The anatomy of a DQG certificate for hypofluorous acid (HOF), (10e, 7o)

The model geometry is Cs, with these bond lengths in Å: O–F 1.40; O–H 0.97. Angle: H–O–F 99°. H is the Coulomb Hamiltonian of 10 electrons in the 7 natural orbitals of a ¹A′ CASSCF/STO-3G solution, with 4 inner orbitals (4 a′) kept full. This finite model is defined by its integrals in double precision, and its lower bounds say nothing about the continuum.

Orbitals (Cs labels; main atomic weights):
1 (a″): π(O–F); F 2p 63%, O 2p 37%
2 (a′): on O; O 2s 79%
3 (a″): π*(O–F); O 2p 63%, F 2p 37%
4 (a′): σ(O–H); O 2p 65%, H 1s 34%
5 (a′): σ(O–F); F 2p 52%, O 2p 47%
6 (a′): σ*(O–F); O 2p 49%, F 2p 44%
7 (a′): σ*(O–H); H 1s 61%, O 2p 31%

The determinant Φ with occupations |2222200⟩ lies at −172.3690 hartree. E is H's lowest singlet eigenvalue, in millihartree (mEh) from there, and −E will be called the correlation energy. Which spin and symmetry blocks of the D, Q and G conditions carry the lower bound, and which squares hold its slack?

Energy bounds are rounded outwards (lower ones down, upper ones up). The gaps and percentages that follow come from the printed numbers, except the channels' shares in Φ and Ψ, which are rounded to add up to 100%.

⟨H⟩ is linear in the one- and two-electron density matrices (the moments), so its minimum under conditions that every state obeys is a lower bound, here certified in interval arithmetic. The minimizing moments are called the optimum. With annihilators a, occupations n = a†a and their total N, ⟨B†B⟩ ≥ 0 for any linear combination B of monomials aa (D), a†a† (Q) or a†a (G). For aaa (T1) or a†aa (T2), the three-electron terms cancel in ⟨B†B + BB†⟩ ≥ 0. T2′ is ⟨B†B + CC†⟩ ≥ 0, where C is of type a†aa and B adds single annihilators to it. The moments are spin-invariant, and obey the sum rules ⟨X(N − 10)⟩ = ⟨XS_z⟩ = 0 for X = 1 or a†a. So the 10 electrons form 15 singlet and 30 triplet pairs, and the 4 holes 3 and 3. The singlet operators are P(p,q) = (a_p↑a_q↓ + a_q↑a_p↓)/√2, P(p,p) = a_p↑a_p↓ and C(p,q) = (a†_p↑a_q↑ + a†_p↓a_q↓)/√2, and the triplets are represented by R(p,q) = a_p↑a_q↑ and M(p,q) = a†_p↑a_q↓. Each condition thus splits into a singlet and a triplet channel, which are matrices with a row for each operator.

Full CI (106 ¹A′ functions) gives a state Ψ with the leading weights |2222200⟩ 0.942, |2222020⟩ 0.040, |2220202⟩ 0.011, |2221111⟩ 0.0025, |2202220⟩ 0.0012, |2022220⟩ 0.00066 and occupations 1.999, 1.997, 1.997, 1.973, 1.915, 0.089, 0.029. Ψ proves E ≤ −86.7844 and is numerically exact, so a lower bound's gap to that is its own slack. DQG gives E ≥ −90.11 in 0.1 s, a gap of 3.3256 mEh, or 3.8% of the correlation energy.

The multipliers found write H − L = Σ w B†B, with L the bound and w ≥ 0 in mEh, up to the sum rules and the spin average. So in Φ the squares add up to −L = 90.11 mEh. These are the largest, with the leading terms of each normalized B (all such details are uncertified).
block | terms of B that annihilate Φ | its other terms | w | ⟨B†B⟩ in Φ | product
G singlet A′ | 0.68 C(5,6) + 0.45 C(4,7) − 0.27 C(1,3) + … | 0.17 C(6,5) − 0.15 C(4,4) + 0.15 C(5,5) + 0.09 C(7,4) + 0.05 C(1,1) + … | 1176 | 0.035 | 41.2
Q singlet A′ | 0.88 P†(2,2) + 0.34 P†(2,5) + 0.15 P†(3,3) + … | 0.07 P†(6,6) + 0.04 P†(7,7) + 0.02 P†(6,7) | 1300 | 0.0061 | 7.93
G triplet A′ | 0.72 M(4,7) + 0.29 M(3,3) + 0.25 M(1,3) + … | −0.09 M(7,4) − 0.07 M(6,5) + … | 581 | 0.013 | 7.55
G singlet A′ | 0.74 C(4,7) + 0.29 C(7,7) + 0.28 C(2,4) + … | 0.27 C(4,4) − 0.16 C(5,5) + 0.07 C(7,4) − 0.07 C(3,3) + … | 960 | 0.0056 | 5.38
That is 69% of the sum.

In Ψ they add up to the gap, and the bound would be exact if every B annihilated Ψ. These are the largest there.
block | terms of B that annihilate Φ | its other terms | w | ⟨B†B⟩ in Ψ | product
G singlet A′ | 0.68 C(5,6) + 0.45 C(4,7) − 0.27 C(1,3) + … | 0.17 C(6,5) − 0.15 C(4,4) + 0.15 C(5,5) + 0.09 C(7,4) + 0.05 C(1,1) + … | 1176 | 0.00041 | 0.482
G singlet A′ | 0.74 C(4,7) + 0.29 C(7,7) + 0.28 C(2,4) + … | 0.27 C(4,4) − 0.16 C(5,5) + 0.07 C(7,4) − 0.07 C(3,3) + … | 960 | 0.00045 | 0.432
G singlet A′ | 0.49 C(5,6) + 0.49 C(2,4) + 0.38 C(2,5) + … | 0.12 C(4,4) + 0.08 C(6,5) − 0.06 C(3,3) − 0.06 C(1,1) − 0.04 C(5,5) + … | 439 | 0.00091 | 0.399
Q triplet A′ | 0.72 R†(4,7) − 0.59 R†(5,6) + 0.27 R†(2,5) + … | none above 0.01 | 776 | 0.00036 | 0.279
That is 48% of the sum.

Each channel's share of those two sums, over all its squares before rounding, and the bound without it:
channel | rows | in Φ | in Ψ | E ≥ without it | factor on the gap
D singlet | 28 | 5% | 3% | −90.99 | ×1.26
D triplet | 21 | < 1% | < 1% | −90.11 | ×1.00
Q singlet | 28 | 20% | 16% | −108.4 | ×6.50
Q triplet | 21 | < 1% | 15% | −91.80 | ×1.51
G singlet | 49 | 56% | 49% | −171.5 | ×25.5
G triplet | 49 | 19% | 17% | −93.57 | ×2.04

Without the G singlet, the optimum violates G, for example on orbitals 4 [σ(O–H)], 5 [σ(O–F)], 6 [σ*(O–F)] and 7 [σ*(O–H)]. Take B₁ = a†₆↓a₅↓, B₂ = a†₅↑a₆↑ and B₃ = a†₄↑a₇↑.
rounded mean of | Ψ | optimum
B₁†B₁ = n₅↓(1−n₆↓) = n₅↓ − n₅↓n₆↓ | 0.955 | 0.942
B₂†B₂ = (1−n₅↑)n₆↑ = n₆↑ − n₅↑n₆↑ | 0.042 | 0.054
B₃†B₃ = (1−n₄↑)n₇↑ = n₇↑ − n₄↑n₇↑ | 0.013 | 0.053
B₁†B₂ = a†₅↓a₆↓a†₅↑a₆↑ = a†₅↑a†₅↓a₆↓a₆↑ | −0.197 | −0.225
B₁†B₃ = a†₅↓a₆↓a†₄↑a₇↑ = −a†₄↑a†₅↓a₇↑a₆↓ | −0.029 | −0.220
B₂†B₃ = a†₆↑a₅↑a†₄↑a₇↑ = −a†₄↑a†₆↑a₇↑a₅↑ | 0.009 | 0.000
For B = B₁ + 2B₂ + 2B₃, the last column gives ⟨B†B⟩ = 0.942 + 4×0.054 + 4×0.053 − 4×0.225 − 4×0.220 + 8×0.000 = −0.410, against 0.343 in Ψ.

Without the Q singlet, the optimum violates Q, for example on orbitals 5 [σ(O–F)] and 6 [σ*(O–F)]. Take B₁ = a†₆↑a†₆↓ and B₂ = a†₅↑a†₅↓.
rounded mean of | Ψ | optimum
B₁†B₁ = (1−n₆↑)(1−n₆↓) = 1 − n₆↑ − n₆↓ + n₆↑n₆↓ | 0.954 | 0.927
B₂†B₂ = (1−n₅↑)(1−n₅↓) = 1 − n₅↑ − n₅↓ + n₅↑n₅↓ | 0.041 | 0.028
B₁†B₂ = a₆↓a₆↑a†₅↑a†₅↓ = a†₅↑a†₅↓a₆↓a₆↑ | −0.197 | −0.207
In the last column the cross term's size exceeds the Cauchy–Schwarz limit √(0.927×0.028) = 0.161. For B = B₁ + 4B₂, ⟨B†B⟩ = 0.927 + 16×0.028 − 8×0.207 = −0.281, against 0.034 in Ψ.

Without the G triplet, the optimum violates G, for example on orbitals 5 [σ(O–F)] and 7 [σ*(O–H)]. Take B₁ = a†₇↑a₇↓ and B₂ = a†₅↑a₅↓.
rounded mean of | Ψ | optimum
B₁†B₁ = (1−n₇↑)n₇↓ = n₇↓ − n₇↑n₇↓ | 0.0018 | 0.0005
B₂†B₂ = (1−n₅↑)n₅↓ = n₅↓ − n₅↑n₅↓ | 0.0015 | 0.0004
B₁†B₂ = a†₇↓a₇↑a†₅↑a₅↓ = a†₅↑a†₇↓a₇↑a₅↓ | 0.0004 | 0.0036
In the last column the cross term's size exceeds the Cauchy–Schwarz limit √(0.0005×0.0004) = 0.0004. For B = B₁ − B₂, ⟨B†B⟩ = 0.0005 + 0.0004 − 2×0.0036 = −0.0063, against 0.0025 in Ψ.

Without the Q triplet, the optimum violates Q, for example on orbitals 3 [π*(O–F)], 4 [σ(O–H)] and 5 [σ(O–F)]. Take B₁ = a†₃↑a†₅↑ and B₂ = a†₃↑a†₄↑.
rounded mean of | Ψ | optimum
B₁†B₁ = (1−n₃↑)(1−n₅↑) = 1 − n₃↑ − n₅↑ + n₃↑n₅↑ | 0.0000 | 0.0000
B₂†B₂ = (1−n₃↑)(1−n₄↑) = 1 − n₃↑ − n₄↑ + n₃↑n₄↑ | 0.0000 | −0.0003
B₁†B₂ = −(1 − n₃↑)a†₄↑a₅↑ | 0.0000 | 0.0015
The last column's −0.0003 for B₂ is already impossible, and the cross term makes it worse. For B = B₁ − B₂, ⟨B†B⟩ = 0.0000 − 0.0003 − 2×0.0015 = −0.0033, against 0.0000 in Ψ.

Without the D singlet, the optimum violates D, for example on orbitals 5 [σ(O–F)], 6 [σ*(O–F)] and 7 [σ*(O–H)]. Take B₁ = a₅↓a₅↑, B₂ = a₆↓a₆↑ and B₃ = a₇↓a₇↑.
rounded mean of | Ψ | optimum
B₁†B₁ = n₅↑n₅↓ | 0.956 | 0.956
B₂†B₂ = n₆↑n₆↓ | 0.043 | 0.043
B₃†B₃ = n₇↑n₇↓ | 0.013 | 0.013
B₁†B₂ = a†₅↑a†₅↓a₆↓a₆↑ | −0.197 | −0.198
B₁†B₃ = a†₅↑a†₅↓a₇↓a₇↑ | −0.005 | −0.022
B₂†B₃ = a†₆↑a†₆↓a₇↓a₇↑ | 0.003 | −0.008
For B = B₁ + 4B₂ + 3B₃, the last column gives ⟨B†B⟩ = 0.956 + 16×0.043 + 9×0.013 − 8×0.198 − 6×0.022 − 24×0.008 = −0.147, against 0.227 in Ψ.

Dropping a single symmetry block of G gives these lower bounds, and factors on the gap.
symmetry | rows | singlet | triplet
A′ | 29 | −171.5 (×25.5) | −93.56 (×2.04)
A″ | 20 | −90.13 (×1.01) | −90.14 (×1.01)

Adding three-index channels to DQG, one at a time:
added | rows | E ≥ | gap closed | seconds
T1 doublet | 112 | −89.07 | 31% | 0.2
T1 quartet | 35 | −90.11 | 0% | 0.1
T2′ doublet | 350 | −86.8540 | 98% | 1.2
T2′ quartet | 147 | −87.478 | 79% | 0.3
all four | 644 | −86.8486 | 98% | 1.5